Freezing one spin at a time: a lower bound for a seven-site piece of the triangular lattice in the Hubbard model

The sites, with one orbital each, lie on a triangular grid:

 1   2   3
   4       5
     6   7

The eight nearest-neighbour bonds are 1–2–3, 6–7, 1–4, 2–4, 3–5, 4–6 and 5–7. The Hamiltonian is H = −t Σ hᵢⱼ + U Σ nᵢ↑nᵢ↓, where hᵢⱼ = Σσ (c†ᵢσ cⱼσ + h.c.) hops along a bond. Here t = 1 and U = 8, so energies are in units of t.

We bound E₀, the lowest energy of this finite lattice model with eight electrons, from below using only 7×7 matrices.

Bounds are rounded outwards (lower ones down, upper ones up, after a tiny safety margin that can shift even round values), unless marked “about”. Gaps and percentages come from the printed numbers.

The one-electron levels are −2.414, −1.414, −1, 0.414, 1, 1.414 and 2, so eight free electrons close a shell below a gap of 0.586. Minimizing the one-body part and the interaction separately gives about −0.83. From above, the best determinant found, with Sᶻ = 1, gives 4.820 and a Lanczos vector of spin 0 over 1225 determinants gives E₀ ≤ 3.998, a correlation energy of 0.822.

Every multiplet has a state with four electrons of each spin. Write H = H↑ + H↓, where H↑ has the up spins' one-body terms and half of the interaction. The down electrons don't move in H↑ (a Falicov–Kimball model), so its minimum is found by freezing them on four sites, raising those by 4, and filling the lowest four levels. H↓ has the same minimum. There are 35 patterns, in 19 symmetry classes, and all were bounded in interval arithmetic in <0.01 s. These are the lowest eight and the highest two. A bond is cut if just one of its ends holds a frozen electron.

frozen on | equivalent patterns | bonds cut | moving electrons there | energy ≥
{1, 2, 4, 5} | 2 | 4 | 1.14 | 1.2841
{1, 2, 3, 4} | 2 | 2 | 1.09 | 1.4533
{2, 3, 4, 5} | 2 | 4 | 1.18 | 1.6380
{2, 4, 5, 6} | 2 | 6 | 1.20 | 1.6517
{3, 4, 5, 7} | 2 | 5 | 1.17 | 1.6653
{2, 3, 5, 6} | 2 | 5 | 1.18 | 1.6862
{2, 4, 5, 7} | 1 | 6 | 1.25 | 1.7477
{1, 2, 3, 6} | 2 | 5 | 1.16 | 1.8147
{3, 4, 5, 6} | 2 | 5 | 1.21 | 1.9809
{1, 2, 5, 7} | 2 | 5 | 1.22 | 2.0019

With {1, 2, 4, 5} frozen, the filled levels are −1.235, −0.439, 0.658 and 2.300, and the next is 4.413. Before rounding, the filled levels add up to the table's first energy, so E₀ ≥ 2×1.2841 = 2.5682. That closes 70% of the distance from −0.83 to the upper bound and leaves 174% of the correlation energy.

Nothing yet makes the frozen and the moving electrons share one density, as the two spins do at Sᶻ = 0 in any multiplet. Adding Σ wᵢ(nᵢ↑ − nᵢ↓) to H↑ and subtracting it from H↓ leaves H unchanged, and keeps the halves mirror images. A moving electron now pays wᵢ and a frozen one −wᵢ. The table gives mean densities per spin and site for the pattern above, each rounded on its own, and tuned values of w, with w₁ = 0.

equivalent sites | frozen | moving | trial state | w
1 | 1 | 0.37 | 0.60 | 0
2, 4 | 1 | 0.34 | 0.59 | −0.17
3, 6 | 0 | 0.95 | 0.58 | 0.04
5, 7 | 1/2 | 0.52 | 0.53 | −0.04

lowest patterns now | bonds cut | filled levels' sum ≥ | Σw over the pattern | energy ≥
{1, 2, 4, 5} | 4 | 1.2013 | −0.38 | 1.5813
{3, 5, 6, 7} | 2 | 1.5832 | 0 | 1.5832
{1, 3, 5, 6} | 6 | 1.6267 | 0.04 | 1.5867
{2, 3, 5, 6} | 5 | 1.4606 | −0.13 | 1.5906
{1, 2, 3, 6} | 5 | 1.5090 | −0.09 | 1.5990
{1, 2, 3, 4} | 2 | 1.3031 | −0.3 | 1.6031

So E₀ ≥ 2×1.5813 = 3.1626, and the gap shrinks by 42%, to 102% of the correlation energy. For other U and electron numbers N the same steps give:

U | N | a lowest pattern at w = 0 | bonds cut | E₀ ≥ | with tuned w | E₀ ≤ (determinant)
−4 | 8 | {1, 3, 5, 6} | 6 | −20.742 | −20.502 | −19.226
0.5 | 8 | {2, 4, 5, 7} | 6 | −7.864 | −7.696 | −7.650
2 | 8 | {1, 2, 4, 5} | 4 | −5.212 | −4.818 | −4.145
4 | 8 | {1, 2, 4, 5} | 4 | −2.320 | −1.815 | −0.216
16 | 8 | {1, 2, 4, 5} | 4 | 11.215 | 11.667 | 13.325
8 | 2 | {5} | 2 | −4.716 | −4.305 | −3.944
8 | 4 | {3, 5} | 2 | −6.711 | −6.267 | −4.855
8 | 6 | {1, 5, 6} | 6 | −5.106 | −4.928 | −3.164
8 | 10 | {1, 2, 3, 4, 6} | 2 | 17.958 | 18.223 | 19.172
8 | 12 | {2, 3, 4, 5, 6, 7} | 2 | 35.999 | 36.341 | 36.586